Counting the levels of a Coulomb-plus-square-root potential for bottomonium

In the continuum in three dimensions, H = −0.2∇² + V(r), in GeV and GeV⁻¹, for two quarks of mass 5, with V(r) = −0.35/r + 0.7√r. For E = 2.2, 2 and 1.6, limit the number N(ℓ) of levels below E with angular momentum ℓ, and the total Σ(2ℓ + 1)N(ℓ).

Limits and their constants are rounded outwards to the digits shown (lower ones down, upper ones up), before being turned into whole counts. The tables' limits and the percentages come from the printed numbers.

In t = ln r, N(ℓ) counts the levels of −d²/dt² − q below −λ², where λ = ℓ + ½ and q = r²(E − V)/0.2. At E = 2.2, q = 1.75r + 11r² − 3.5r^(5/2), which peaks at r ≈ 6.5 and vanishes at 10.2. As q ≤ 99.12 ≤ 10.5², only ℓ ≤ 9 can count (Hardy). Each nodal interval needs its own share of ∫q₊^p dt, where q₊ = max(q, 0) (Bargmann for p = 1, otherwise Glaser–Martin–Grosse–Thirring):
∫q₊ dt ≈ 124.882, times 1/2, gives N ≤ 62.45/λ
∫q₊² dt ≈ 8318.4, times 3/16, gives N ≤ 1560/λ³
∫q₊⁴ dt ≈ 5.6392×10⁷, times 945/8192, gives N ≤ 6506000/λ⁷
∫√q₊ dt ≈ 19.872, times 2/π, gives N ≤ 12.66, as V is monotonic (Calogero–Cohn)
Solvable wells in t, with y ∝ r^b, give both limits. Morse's c + A(2y − y²) has ⌈(√A − √(λ² − c))/|b| − ½⌉ levels. Pöschl and Teller's c + Ay/(1 + y)² has ⌈(√(A + b²/4) − 2√(λ² − c))/b − ½⌉ levels. A negative count means none. Interval arithmetic proves:
(a) Aimed at ℓ = 6, y = (r/6.5)^(3/2) allows q ≥ −11 + 110(2y − y²), so N ≥ ⌈6.492 − 2√(λ² + 11)/3⌉.
(b) Aimed at ℓ = 0, y = (r/6.1)^(3/2) allows q ≥ −1.15 + 81(2y − y²), so N ≥ ⌈5.500 − 2√(λ² + 1.15)/3⌉.
(c) Aimed at ℓ = 6, y = (r/5.7)⁴ allows q ≤ 26.76 + 356y/(1 + y)², so N ≤ ⌈4.244 − √(λ² − 26.76)/2⌉ for λ² > 26.76.
(d) Aimed at ℓ = 0, y = (r/6.5)^(5/4) allows q ≤ 0.01 + 100(2y − y²), so N ≤ ⌈7.500 − 4√(λ² − 0.01)/5⌉.
The table has the three integral limits that depend on λ, which are to be rounded down, and the lettered ones, which are to be rounded up. Then come the range that all the limits prove, Calogero and Cohn's included, and the true N from a validated node count.
ℓ | p=1 | p=2 | p=4 | (a) | (b) | (c) | (d) | proved | N
0 | 124.9 | 12500 | 833000000 | 4.25 | 4.71 | none | 7.11 | 5–8 | 6
1 | 41.7 | 463 | 381000 | 4.06 | 4.27 | none | 6.31 | 5–7 | 5
2 | 24.98 | 99.9 | 10700 | 3.72 | 3.68 | none | 5.51 | 4–6 | 5
3 | 17.9 | 36.4 | 1020 | 3.27 | 3.05 | none | 4.71 | 4–5 | 4
4 | 13.9 | 17.2 | 175 | 2.76 | 2.41 | none | 3.91 | 3–4 | 3
5 | 11.4 | 9.38 | 42.8 | 2.21 | 1.76 | 3.31 | 3.11 | 3–4 | 3
6 | 9.61 | 5.69 | 13.3 | 1.62 | 1.10 | 2.28 | 2.31 | 2–3 | 2
7 | 8.33 | 3.70 | 4.88 | 1.02 | 0.44 | 1.53 | 1.51 | 2 | 2
8 | 7.35 | 2.55 | 2.03 | 0.40 | −0.22 | 0.88 | 0.71 | 1 | 1
9 | 6.58 | 1.82 | 0.94 | −0.22 | −0.88 | 0.26 | −0.09 | 0 | 0
The total, 207, is bracketed by 5 + 15 + 20 + 28 + 27 + 33 + 26 + 30 + 17 = 201 and 8 + 21 + 30 + 35 + 36 + 44 + 39 + 30 + 17 = 260. For ℓ ≤ 9, Bargmann alone allows 1194, and all the integrals 543. Numerically, as λ rises from ½, N drops at λ ≈ 1.15, 2.79, 4.41, 6.02, 7.61 and 9.18. These have Σλ ≈ 31.16 and Σλ³ ≈ 1542, which are 50% and 99% of their Lieb–Thirring limits, 62.45 and 1560.

At E = 2, q = 1.75r + 10r² − 3.5r^(5/2), which peaks at r ≈ 5.4 and vanishes at 8.50. As q ≤ 63.89 ≤ 8.5², only ℓ ≤ 7 can count. The integrals are about 81.225, 3478.7, 9788300 and 16.197, so N ≤ 40.62/λ, 652.3/λ³, 1130000/λ⁷ and 10.32.
(a) Aimed at ℓ = 5, y = (r/5.4)^(3/2) allows q ≥ −3.38 + 67(2y − y²), so N ≥ ⌈4.956 − 2√(λ² + 3.38)/3⌉.
(b) Aimed at ℓ = 0, y = (r/5.1)^(3/2) allows q ≥ −0.59 + 53(2y − y²), so N ≥ ⌈4.353 − 2√(λ² + 0.59)/3⌉.
(c) Aimed at ℓ = 5, y = (r/4.9)⁴ allows q ≤ 20.42 + 200y/(1 + y)², so N ≤ ⌈3.071 − √(λ² − 20.42)/2⌉ for λ² > 20.42.
(d) Aimed at ℓ = 0, y = (r/5.4)^(5/4) allows q ≤ 0.01 + 65(2y − y²), so N ≤ ⌈5.950 − 4√(λ² − 0.01)/5⌉.
ℓ | p=1 | p=2 | p=4 | (a) | (b) | (c) | (d) | proved | N
0 | 81.3 | 5220 | 145000000 | 3.68 | 3.74 | none | 5.56 | 4–6 | 5
1 | 27.1 | 194 | 66200 | 3.37 | 3.22 | none | 4.76 | 4–5 | 4
2 | 16.3 | 41.8 | 1860 | 2.88 | 2.60 | none | 3.96 | 3–4 | 3
3 | 11.7 | 15.3 | 176 | 2.32 | 1.96 | none | 3.16 | 3–4 | 3
4 | 9.03 | 7.16 | 30.3 | 1.71 | 1.30 | none | 2.36 | 2–3 | 2
5 | 7.39 | 3.93 | 7.43 | 1.08 | 0.65 | 1.51 | 1.56 | 2 | 2
6 | 6.25 | 2.38 | 2.31 | 0.45 | −0.02 | 0.74 | 0.76 | 1 | 1
7 | 5.42 | 1.55 | 0.85 | −0.20 | −0.68 | 0.08 | −0.04 | 0 | 0
The total, 106, is bracketed by 4 + 12 + 15 + 21 + 18 + 22 + 13 = 105 and 6 + 15 + 20 + 28 + 27 + 22 + 13 = 131.

At E = 1.6, q = 1.75r + 8r² − 3.5r^(5/2), which peaks at r ≈ 3.6 and vanishes at 5.64. As q ≤ 23.93 ≤ 5.5², only ℓ ≤ 4 can count. The integrals are about 31.347, 499.146, 196460 and 10.364, so N ≤ 15.68/λ, 93.59/λ³, 22670/λ⁷ and 6.60.
(a) Aimed at ℓ = 3, y = (r/3.6)^(3/2) allows q ≥ −2.39 + 26(2y − y²), so N ≥ ⌈2.899 − 2√(λ² + 2.39)/3⌉.
(b) Aimed at ℓ = 0, y = (r/3.4)^(3/2) allows q ≥ −0.05 + 21(2y − y²), so N ≥ ⌈2.555 − 2√(λ² + 0.05)/3⌉.
(c) Aimed at ℓ = 0, y = (r/3.6)^(5/4) allows q ≤ 0.01 + 24(2y − y²), so N ≤ ⌈3.420 − 4√(λ² − 0.01)/5⌉.
ℓ | p=1 | p=2 | p=4 | (a) | (b) | (c) | proved | N
0 | 31.4 | 749 | 2910000 | 1.81 | 2.18 | 3.03 | 3–4 | 3
1 | 10.5 | 27.8 | 1330 | 1.46 | 1.54 | 2.23 | 2–3 | 2
2 | 6.28 | 5.99 | 37.2 | 0.93 | 0.88 | 1.43 | 1–2 | 2
3 | 4.48 | 2.19 | 3.53 | 0.34 | 0.21 | 0.63 | 1 | 1
4 | 3.49 | 1.03 | 0.61 | −0.28 | −0.45 | −0.17 | 0 | 0
The total, 26, is bracketed by 3 + 6 + 5 + 7 = 21 and 4 + 9 + 10 + 7 = 30.